Density-matrix conditions for a nine-site piece of the square lattice in the attractive Hubbard model

The sites, with one orbital each, lie on a square grid:

 1   2   3
 4   5   6
 7   8   9

The 12 nearest-neighbour bonds are 1–2–3, 4–5–6, 7–8–9, 1–4, 2–5, 3–6, 4–7, 5–8 and 6–9. The Hamiltonian is H = −Σ tᵢⱼhᵢⱼ + U Σ nᵢ↑nᵢ↓, where hᵢⱼ = Σσ (c†ᵢσ cⱼσ + h.c.) hops along a bond. The hopping tᵢⱼ is 1.5 on 1–2, 1–4, 2–3, 3–6, 4–7, 6–9, 7–8 and 8–9, and 1 on the other bonds, with U = −6.

We bound E₀, the lowest energy of this finite lattice model with seven electrons and any spin, by minimizing ⟨H⟩ under conditions that every two-electron density matrix obeys. The dual solutions are verified in interval arithmetic.

Bounds are rounded outwards (lower ones down, upper ones up, after a tiny safety margin that can shift even round values). Gaps, gains and their percentages come from the printed numbers.

The one-electron levels are ±3.606, ±2.121 (twice) and 0 (three times), so seven free electrons leave an open shell, with one in the three orbitals at 0. The best determinant found gives E₀ ≤ −25.507 and a Lanczos vector of spin 1/2 over 10,584 determinants gives E₀ ≤ −27.152, a correlation energy of 1.645.

Averaged over spin rotations and the eight permutations of the sites that preserve H, the one- and two-electron density matrices have 272 distinct entries, which fix ⟨H⟩ and are tied by ⟨Σnᵢ⟩ = 7 and ⟨c†c(Σnᵢ − 7)⟩ = 0. Condition D asks for ⟨A†A⟩ ≥ 0 for every combination A of products cc, which gives blocks of 45 singlet and 36 triplet pairs. Alone, it lets all 21 electron pairs take the ground state of two electrons with the one-body terms divided by 6. That energy is at least −6.0917 for a singlet and −0.9545 for a triplet, so E₀ ≥ 21×(−6.0917) = −127.9257.

Q does the same for c†c†, and G for c†c less a constant, with 81 charge and 81 spin operators. T1 and T2 ask for ⟨A†A + AA†⟩ ≥ 0 with A made of ccc or of c†cc, in which three-electron terms cancel; T2 has 729 spin-½ and 324 spin-3/2 operators. Symmetry splits the blocks further.

conditions | largest block | seconds | E₀ ≥ | gap/correlation energy
DQ | 17 | 0.1 | −127.820 | 6120%
DG | 25 | 0.3 | −29.139 | 121%
DQG | 25 | 0.3 | −29.065 | 116%
DQG + T1 | 64 | 1.1 | −28.829 | 102%
DQG + T2 terms within a bond | 25 | 0.4 | −29.065 | 116%
DQG + T2 terms on any two sites | 67 | 0.7 | −28.807 | 101%
DQG + T1 + T2 | 196 | 14 | −28.575 | 87%
DQG at Sᶻ = ½, without the spin average | 49 | 2.8 | −27.962 | 49%

The optima found violate the missing conditions by these lowest eigenvalues, for A with a unit vector of coefficients over distinct products of spin orbitals.

optimum | Q (singlet, triplet) | G (charge, spin) | T1 (spin ½, 3/2) | T2 (spin ½, 3/2)
D | −0.17, −0.13 | −2.8, −3.0 | −0.68, −0.66 | −3.0, −3.0
DQ | imposed | −2.5, −2.5 | −0.48, −0.47 | −2.5, −2.5
DG | −0.14, ≥ 0 | imposed | −0.14, −0.060 | −0.17, −0.059
DQG | imposed | imposed | −0.073, −0.059 | −0.096, −0.056
DQG + T1 | imposed | imposed | imposed | −0.031, −0.019

A most violated T2 operator at the DQG optimum has 0%, 57% and 43% of its weight on one, two and three sites. Of the 0.490 that T1 and T2 gain together, T1 alone brings 48% and T2 within bonds 0%. Taking one block out of DQG lowers its unrounded bound by 98.066 for G's spin block, 0.121 for G's charge block, 0.074 for Q's singlets, 0.067 for D's singlets and 0.022 for D's triplets, and by under 0.001 for Q's triplets. Some of the uncertified optimal moments compare with the symmetry-averaged trial state's as follows.

moment | DQ | DQG | all five | trial state
⟨n₁⟩ | 0.787 | 0.742 | 0.741 | 0.570
⟨n₂⟩ | 0.783 | 0.919 | 0.909 | 1.138
⟨n₅⟩ | 0.717 | 0.356 | 0.398 | 0.169
⟨n₁↑n₁↓⟩ | 2.338 | 0.287 | 0.281 | 0.165
⟨n₂↑n₂↓⟩ | 2.321 | 0.367 | 0.355 | 0.414
⟨n₅↑n₅↓⟩ | 2.133 | 0.129 | 0.146 | 0.024
⟨h₁₂⟩ | 0.223 | 0.905 | 0.894 | 0.960
⟨h₂₅⟩ | 0.134 | 0.437 | 0.422 | 0.402
⟨S₁·S₂⟩ | −0.018 | −0.050 | −0.055 | −0.053
⟨S₂·S₅⟩ | −0.007 | −0.014 | −0.015 | −0.013
natural occupation 3 | 0.968 | 1.714 | 1.656 | 1.809
natural occupation 4 | 0.778 | 0.639 | 0.658 | 1.011
natural occupation 5 | 0.772 | 0.461 | 0.489 | 0.141

As the electron number N varies, the first three rungs give these lower bounds.

N | best determinant | trial spin | E₀ ≤ | DQ | DG | DQG | last gap/correlation energy
3 | −11.078 | 1/2 | −11.959 | −20.444 | −13.253 | −13.253 | 147%
4 | −15.856 | 0 | −17.349 | −38.190 | −17.478 | −17.478 | 8.6%
5 | −18.454 | 1/2 | −20.021 | −62.059 | −21.587 | −21.584 | 100%
6 | −23.203 | 0 | −25.123 | −91.969 | −25.547 | −25.541 | 22%
7 | −25.507 | 1/2 | −27.152 | −127.820 | −29.139 | −29.065 | 116%
8 | −30.551 | 0 | −31.635 | −169.438 | −32.354 | −32.290 | 60%
9 | −31.530 | 1/2 | −33.219 | −216.001 | −35.428 | −35.348 | 126%